The ³P terms of d⁴ with a reversed quadrupole force: a test of Hund's first rule by pair counting

Four electrons occupy the 10 states of one l = 2 shell, without spin–orbit coupling. They interact with the Slater–Condon parameters F₂ = −4 and F₄ = 1 (F₂ = F²/49, F₄ = F⁴/441, and F⁰ is dropped). Bound E, the lowest of the two ³P terms, and compare it with the term that Hund's rules pick.

Bounds are rounded outwards (lower ones down, upper ones up). Gaps and percentages come from the printed numbers.

H = Σ V_λ n_λ, where n_λ counts the pairs of orbital angular momentum λ, and the V_λ for λ = 0, 1, … are
¹S: 14 F₂ + 126 F₄ = 70
³P: 7 F₂ − 84 F₄ = −112
¹D: −3 F₂ + 36 F₄ = 48
³F: −8 F₂ − 9 F₄ = 23
¹G: 4 F₂ + F₄ = −15
Hund's term ⁵D occurs once and contains the determinant with m = 2, 1, 0, −1 up. That has n₁ = 9/5 and n₃ = 21/5, so E(⁵D) = −105.

Minimizing ⟨H⟩ over mean n_λ ≥ 0, under conditions that every state obeys, bounds E from below. Of the 6 pairs, spin 1 makes Y = n₁ + n₃ = S(S + 1)/2 + 3·4·2/8 = 4 triplets. L = 1 fixes X = 2 n₁ + 6 n₂ + 12 n₃ + 20 n₄ at 2 + 4·2·6 = 50. So E ≥ −451.0, at n₁ = 19/5, n₃ = 1/5 and n₄ = 2. The squares of the charge and spin multipoles of rank k ≤ 4 can't be negative: G_k = 4 + 2 Σ R_k n_λ ≥ 0 and G′_k = 12 + 2 (Σ_(λ odd) − 3 Σ_(λ even)) R_k n_λ ≥ 0, with the 6j symbol R_k = 5(−1)^λ{2 2 λ; 2 2 k}. With v particles unpaired (the seniority), the quasi-spin Casimir gives n₀ = (4 − v)(8 − v)/20. The levels divide into 1 with v = 2 and 1 with v = 4, so n₀ ≤ 3/5.

Each step imposes the violated condition that raises the bound most. Bounds come from the unrounded minima.
1. G₄ = 4 + (126 n₀ − 84 n₁ + 36 n₂ − 9 n₃ + n₄)/63 is −67/63 there. Imposing G₄ ≥ 0 gives E ≥ −364.6, at n₀ ≈ 0.244, n₁ ≈ 3.31, n₃ ≈ 0.687 and n₄ ≈ 1.76. In its place, G′₁ (which was −2.3) would give −388.9.
Now all 8 hold. The linear program's multipliers give a certificate, in which no term after the first is negative in this sector. Using Σ n_λ = 6,
H = −20048/55 + (784/11) n₂ + (4473/55) G₄ + (896/11) (Y − 4) + (42/11) (X − 50) ≥ −20048/55.

The best ³P vector in 8 determinants, with n_λ ≈ 0.16, 2.45, 0.74, 1.55, 1.10, gives E ≤ −208.5. Its excess of 156.1 over −364.6 comes from the certificate's terms (multiplier times value in the unrounded state), led by (4473/55)·1.27 for G₄ (66%) and (784/11)·0.736 for n₂ (34%). The linear program (1 ms) leaves a gap of 151% of 103.5, that vector's distance to ⁵D. For O cubic in the fermion operators, O†O + OO† ≥ 0 has no three-body part. These T1 and T2 conditions (60 ms) raise the bound to −264.7 (gap 54%).
So −159.7 ≤ E − E(⁵D) ≤ −103.5, with the lower bound from the run with T1 and T2, whose own certificate isn't printed. The trial state proves that ⁵D isn't the ground term.

Lower and upper bounds on the lowest term of each of these types, measured from ⁵D:
term | how many | linear program | + T1, T2 | at most
³P | 2 | −259.6 | −159.7 | −103.5
³D | 1 | −225.4 | −117.9 | −3.9
³F | 2 | −193.3 | −113.6 | −62.4
³G | 1 | −103.0 | −41.6 | 59.1
³H | 1 | 32.0 | 55.4 | 104.1